Lowest level of a dodecomino with hard, attractive and free walls

· A B · ·
· C D · ·
E F G H I
· J K L ·

In the union of these 12 unit squares, a particle has the energy ∫|∇ψ|² + ∮αψ², so that ∂ψ/∂n + αψ = 0 on the boundary. Here α = 0 (free, or Neumann) along the top of HI; α = −1 along the bottom of JKL, the right of BD and the right of I; and α = ∞ (hard, ψ = 0) on every other wall. Bound the lowest eigenvalue λ, in the continuum, and decide its sign. How does λ respond to a change of one wall?

Bounds are rounded outwards (lower ones down, upper ones up). Gaps come from the printed numbers.

Along a straight run of squares, the energy per unit probability is at least the lowest level of an interval with the same length and end coefficients.

direction | runs | length | α at the ends | level ≥
along x | AB, CD | 2 | −1, ∞ | −0.9169
along x | EFGHI | 5 | −1, ∞ | −0.9999
along x | JKL | 3 | ∞, ∞ | 1.0966
along y | ACFJ, BDGK | 4 | −1, ∞ | −0.9987
along y | E | 1 | ∞, ∞ | 9.8696
along y | HL | 2 | −1, 0 | −1.0665
along y | I | 1 | 0, ∞ | 2.4674

No square's two runs are cheaper than H's, so slicing gives λ ≥ −2.0664.

From above, try a piecewise bilinear ψ with these corner values:

 ·  0  0  0  ·  ·
 ·  0  2  7  ·  ·
 0  0  4  6  3  2
 0  0  7  7  0  0
 ·  0 17 17  0  ·

Summed over A to L, ∫|∇ψ|² = (16 + 184 + 64 + 84 + 0 + 204 + 34 + 172 + 40 + 1114 + 600 + 1114)/6 = 1813/3 and ∫ψ² = (16 + 268 + 112 + 852 + 0 + 372 + 1312 + 658 + 76 + 1828 + 5484 + 1828)/36 = 6403/18. The integral of ψ² is 1625/3 where α = −1. So λ ≤ 1128/6403 ≤ 0.1762.

Hersch's method gives each shared edge its own number p, and adds p∫ψ² over that edge to the energy on one side and −p∫ψ² on the other, which changes nothing in total. Each square then separates into intervals with these Robin coefficients at their ends (α at walls), and λ is at least the lowest square's level. The table gives each interval's two coefficients and its ground state, with rounded constants and coordinates measured within the square, and adds up the exact levels, each rounded down.

square | x ends: ground state | y ends: ground state | level ≥
A | (∞, −1.3): sinh(0.978x) | (−0.69, ∞): sin(0.935(1−y)) | −0.9559 + 0.8743 = −0.0816
B | (1.3, −1): sinh(0.956x + 0.94) | (−0.7, ∞): sin(0.921(1−y)) | −0.9138 + 0.8478 = −0.0660
C | (∞, −0.95): sin(0.385x) | (−0.55, 0.69): sinh(0.479(1−y) + 0.85) | 0.1485 − 0.2290 = −0.0805
D | (0.95, −1): cosh(1.01x + 1.8) | (0.34, 0.7): cos(0.966y − 0.34) | −1.0159 + 0.9326 = −0.0833
E | (∞, −3.16): sinh(3.15x) | (∞, ∞): sin(πy) | −9.9123 + 9.8696 = −0.0427
F | (3.16, −0.72): sin(0.301x + 0.095) | (−0.46, 0.55): sinh(0.398(1−y) + 0.91) | 0.0906 − 0.1584 = −0.0678
G | (0.72, 0.43): cos(1.02x − 0.62) | (−0.65, −0.34): cosh(1.05(1−y) − 0.33) | 1.0332 − 1.1111 = −0.0779
H | (−0.43, 1.11): sin(0.406(1−x) + 0.35) | (−0.22, 0): cosh(0.487(1−y)) | 0.1649 − 0.2372 = −0.0723
I | (−1.11, −1): cosh(1.60(1−x) − 0.74) | (∞, 0): sin(πy/2) | −2.5450 + 2.4674 = −0.0776
J | (∞, −0.59): sin(1.06x) | (−1, 0.46): cosh(1.10(1−y) + 0.45) | 1.1338 − 1.2006 = −0.0668
K | (0.59, 0.55): cos(1.02x − 0.52) | (−1, 0.65): cosh(1.06(1−y) + 0.71) | 1.0392 − 1.1221 = −0.0829
L | (−0.55, ∞): sin(1.11(1−x)) | (−1, 0.22): cosh(1.15(1−y) + 0.19) | 1.2347 − 1.3154 = −0.0807

Hence λ ≥ −0.0833, set by D. Subdividing tightens this. Each row below uses the optimal p on its grid for the lower bound, and Rayleigh–Ritz with piecewise biquadratic functions for the upper one. The best trial state's kinetic energy is 1.72. Graded parts grow as 1:3:5:… from both ends.

parts per side | numbers p | functions | lower | upper | gap/kinetic energy | time
1 | 15 | 45 | −0.0784 | −0.0275 | 3.0% | 8 ms
2 equal | 78 | 187 | −0.0581 | −0.0344 | 1.4% | 20 ms
4 graded | 348 | 759 | −0.0446 | −0.0371 | 0.44% | 40 ms
8 graded | 1464 | 3055 | −0.0399 | −0.0376 | 0.13% | 0.1 s
16 graded | 6000 | 12255 | −0.03831 | −0.03769 | 0.036% | 0.7 s

The attraction pulls λ below zero, which row 1 above is the first to prove.

With a single wall changed, the same two methods give these enclosures of λ, for seven of the twelve walls.

wall | α | lower | upper
top of HI | 0 → ∞ | 0.0785 | 0.0846
bottom of JKL | −1 → 0 | 0.3860 | 0.3880
right of I | −1 → 0 | −0.03404 | −0.03305
right of BD | −1 → 0 | 0.03355 | 0.03439
left of E | ∞ → 0 | −0.0388 | −0.0377
bottom of I | ∞ → 0 | −0.780 | −0.760
left of AC | ∞ → 0 | −0.0695 | −0.0667